Proving the ground-state spin of the complete graph on 6 sites as a hopping varies

The six sites have one orbital each, and the 15 bonds are 1–2–3–4–5–6, 1–3, 1–4, 1–5, 1–6, 2–4, 2–5, 2–6, 3–5, 3–6 and 4–6. The Hamiltonian is H = −t Σ hᵢⱼ + U Σ nᵢ↑nᵢ↓, where hᵢⱼ = Σσ (c†ᵢσ cⱼσ + h.c.) hops along a bond. Here t = 1 and U = 4, so energies are in units of t.

Let H(λ) be this Hamiltonian with the hopping on 2–3, 2–4, 2–5, 2–6, 3–4, 3–5 and 3–6 multiplied by λ. E(S) is the finite model's lowest energy with eight electrons and total spin S. Which spin is lowest at each point of 0.2 ≤ λ ≤ 2?

Lower bounds are rounded down (after a tiny safety margin that can shift even round values), intervals where the spin is proved are rounded inwards, and those that contain a crossing outwards. Percentages come from the printed intervals.

Values on a grid prove nothing in between, but each E is a minimum of functions linear in λ, and so is concave. It therefore lies above the chord through any two lower bounds, between their points, and below the straight line ⟨H(λ)⟩ of any one trial state, whose slope is that state's hopping energy on the scaled bonds per unit λ. The lower bounds below come from verified Cholesky factorizations (the numbers of multiplets are 105 for S = 1 and 15 for S = 2; 0.1 s in all), and the lines from the lowest state at each point, rounded upwards.

λ | E(1) ≥ | line above E(1) | E(2) ≥ | line above E(2) | other spins ≥
0.2 | 3.8579 | 3.4041 + 2.2697λ | 4.1784 | 4.1628 + 0.0784λ | 4.3152
0.4 | 4.2387 | 4.3264 − 0.219λ | 4.1768 | 4.2134 − 0.0912λ | 4.2991
0.5 | 4.2134 | 4.3562 − 0.2853λ | 4.1638 | 4.2477 − 0.1677λ | 4.2635
0.8 | 4.1011 | 4.4669 − 0.457λ | 4.0830 | 4.3729 − 0.3622λ | 4.1219
0.95 | 4.0270 | 4.5306 − 0.5299λ | 4.0226 | 4.4417 − 0.441λ | 4.0326
1 | 3.9999 | 5.6193 − 1.6192λ | 3.9999 | 4.9085 − 0.9084λ | 3.9999
1.1 | 3.7179 | 6.8819 − 2.8762λ | 3.7123 | 6.8845 − 2.8837λ | 3.7737
1.2 | 3.4246 | 7.0128 − 2.99λ | 3.4233 | 6.8992 − 2.8964λ | 3.5273
1.5 | 2.4711 | 7.5404 − 3.3794λ | 2.5498 | 6.9368 − 2.9245λ | 2.6471
2 | 0.6027 | 8.7459 − 4.0715λ | 1.0801 | 6.9832 − 2.9515λ | 0.7169

The lines above E(1) from λ = 1.5 and 2 meet at λ ≈ 1.7418, at a height of 1.6542. The nearest rival chord, under the other spins, is at 1.7137 there and clears both ends too, so S = 1 on that whole interval. Between λ = 0.2 and 0.4, the chord under E(2) minus the line 3.4041 + 2.2697λ above E(1) goes from 0.32036 to −0.13518, which gives S = 1 from 0.2 up to 0.340. Between λ = 0.4 and 0.2, the chord under E(1) minus the line 4.2134 − 0.0912λ above E(2) goes from 0.06178 to −0.33726, which gives S = 2 from 0.4 down to 0.370. The points were chosen one at a time, each near the middle of a long stretch that was still open. Using every interval's chords and the lines from its two ends, they decide this much:

point added | proved | share of the range left open
0.2 and 2 | S = 1 on (0.2, 0.28) and (1.95, 2) | 93%
1 | S = 1 on (0.2, 0.32) and (1.86, 2) | 86%
1.5 | S = 1 on (0.2, 0.32) and (1.34, 2) | 57%
0.5 | S = 1 on (0.2, 0.33) and (1.34, 2); S = 2 on (0.47, 0.69) | 44%
1.2 | S = 1 on (0.2, 0.33) and (1.22, 2); S = 2 on (0.47, 0.69) and (1.15, 1.2) | 34%
0.8 | S = 1 on (0.2, 0.33) and (1.22, 2); S = 2 on (0.47, 0.92) and (1.15, 1.2) | 22%
1.1 | S = 1 on (0.2, 0.33) and (1.22, 2); S = 2 on (0.47, 0.92) and (1.02, 1.2) | 14%
0.4 | S = 1 on (0.2, 0.34) and (1.22, 2); S = 2 on (0.37, 0.92) and (1.02, 1.2) | 8.3%
0.95 | S = 1 on (0.2, 0.34) and (1.22, 2); S = 2 on (0.37, 0.992) and (1.015, 1.203) | 3.9%

The triplet and the quintet cross somewhere in 0.340 ≤ λ ≤ 0.370. The quintet and the triplet cross somewhere in 1.203 ≤ λ ≤ 1.220. At λ = 1.2 their lines' slopes are −2.8964 and −2.99, so raising λ favours the triplet.